15 strictly correlated electrons in a dome-shaped cloud

In continuous three-dimensional space, 15 electrons have a density ρ ∝ (1 − r²/4) for r < 2. Pairs at distance d repel with w = 1/d. V is the least mean repulsion of any plan, a joint distribution of the 15 positions with density ρ.

Bounds on V are rounded outwards (lower ones down, upper ones up), and percentages come from the printed numbers unless stated otherwise.

A first bound uses only ∫r²ρ = 15·(12/7) = 180/7. As Σ_{i<j} d² = 15Σ|r_i|² − |Σr_i|², the mean d² of the 105 pairs is at most (1/7)·(180/7) ≈ 3.673, and since w is falling and convex in d², V is at least 105 times w at that d²: V ≥ 54.7.

Upper bounds. The mean number N(r) within r is 1, 2, … at r = 0.609, 0.777, 0.900, 1.00, 1.09, 1.17, 1.25, 1.32, 1.39, 1.47, 1.54, 1.61, 1.70, 1.79. Cut ρ into 1500 thin shells of equal weight, deal them into 100 equally likely configurations, optimize each one's angles and rotate it at random. Placing electrons at N(r) = t, 1 + t, 2 + t, … for 0 < t < 1 gives V ≤ 63.278, the zigzag t, 2 − t, 2 + t, 4 − t, 4 + t, … gives 63.218, and annealing the deal gives 63.204 (7 s).

Lower bounds. Suppose w ≥ g = u(r) + u(r′) + Σ_{l≤L} K_l(r, r′) P_l(cos θ) at all radii and mutual angles θ, where each kernel K_l is positive semidefinite. Summed over all pairs and self-pairs, its term is a sum of squared multipole moments, which average at least those of ρ (zero for l > 0). So V ≥ 14∫ρu + ½∬ρρK₀ − ½Σ∫ρK_l(r, r). A semidefinite program finds g in 20 radial splines, and interval arithmetic checks it everywhere, lowering it slightly where needed. Gaps to the best plan are relative to its repulsion:
L | unknowns | V ≥ | gap | time | g at r = r′ = 1.3
0 | 210 | 44.289 | 30% | 5 s | 0.385
1 | 420 | 58.502 | 7.4% | 6 s | 0.543 + 0.238 cos θ
2 | 630 | 61.576 | 2.6% | 8 s | 0.593 + 0.318 cos θ + 0.110 P₂
3 | 840 | 62.893 | 0.49% | 8 s | 0.628 + 0.385 cos θ + 0.188 P₂ + 0.070 P₃
4 | 1050 | 63.137 | 0.11% | 11 s | 0.643 + 0.413 cos θ + 0.228 P₂ + 0.101 P₃ + 0.028 P₄
6 | 1470 | 63.150 | 0.085% | 19 s | 0.648 + 0.424 cos θ + 0.243 P₂ + 0.115 P₃ + 0.039 P₄ + 0.006 P₅
8 | 1890 | 63.151 | 0.084% | 26 s | 0.648 + 0.425 cos θ + 0.243 P₂ + 0.115 P₃ + 0.039 P₄ + 0.006 P₅
Terms of g under 0.0005 in size are left out.

So 63.151 ≤ V ≤ 63.204. What follows is uncertified. In the best plan, multipole fluctuations account for 3% of the unrounded gap (l = 1), 5% (l = 2), 8% (l = 3), 6% (l = 4) and 6% (l = 5). The rest is any other l, w − g on the plan's pairs, and discretization.

The bound's derivative approximates the Kantorovich potential v = δV/δρ; a trap −v would balance the repulsion. The last three columns are averages over the best plan, for an electron at r and for the count within r:
r | N(r) | ρ | v − v(1.9) | r² × outward force | distance to nearest neighbour | count's variance
0.35 | 0.20 | 1.1 | 4.83 | 0.18 | 1.0 | 0.2
0.51 | 0.60 | 1.0 | 4.54 | 0.54 | 1.1 | 0.2
0.8 | 2.17 | 0.94 | 3.78 | 1.97 | 1.1 | 0.7
0.97 | 3.67 | 0.86 | 3.22 | 3.33 | 1.1 | 1.0
1.1 | 5.11 | 0.78 | 2.75 | 4.46 | 1.1 | 0.8
1.2 | 6.35 | 0.72 | 2.38 | 5.36 | 1.1 | 1.1
1.3 | 7.69 | 0.65 | 2.01 | 6.25 | 1.1 | 2.1
1.5 | 10.48 | 0.49 | 1.29 | 7.86 | 1.2 | 1.5
1.6 | 11.83 | 0.40 | 0.945 | 8.60 | 1.2 | 1.7
1.7 | 13.05 | 0.31 | 0.615 | 9.27 | 1.3 | 0.7
1.8 | 14.05 | 0.21 | 0.303 | 9.93 | 1.2 | 0.5
1.9 | 14.74 | 0.11 | 0 | 10.44 | 1.3 | 0.2

How closely the rounded series for g follow w at r = r′ = 1.3:
θ | w | L = 1 | L = 2 | L = 4 | L = 8
15° | 2.947 | 0.773 | 0.999 | 1.347 | 1.400
30° | 1.486 | 0.749 | 0.937 | 1.177 | 1.205
45° | 1.005 | 0.711 | 0.845 | 0.963 | 0.971
60° | 0.769 | 0.662 | 0.738 | 0.769 | 0.769
75° | 0.632 | 0.605 | 0.631 | 0.628 | 0.629
90° | 0.544 | 0.543 | 0.538 | 0.540 | 0.541
105° | 0.485 | 0.481 | 0.467 | 0.484 | 0.484
120° | 0.444 | 0.424 | 0.420 | 0.444 | 0.444
150° | 0.398 | 0.337 | 0.386 | 0.396 | 0.397
180° | 0.385 | 0.305 | 0.385 | 0.385 | 0.384

Each program's dual is a relaxed pair distribution. In any plan 15 + 2⟨Σ_{i<j} P_l(cos θ)⟩ is a mean square, but these distributions need to keep it nonnegative only for l ≤ L:
l | L = 1 | L = 2 | L = 4 | L = 8 | plan
1 | 0.2 | 0.1 | 0.02 | 0.02 | 0.1
2 | −86 | 1.1 | 1.0 | 0.8 | 1.0
3 | 36 | −78 | 1.9 | 2.4 | 2.3
4 | 85 | 91 | 0.7 | 0.8 | 1.1
5 | −10 | 6 | −9 | 0.6 | 1.8
6 | −37 | 61 | 72 | 60 | 57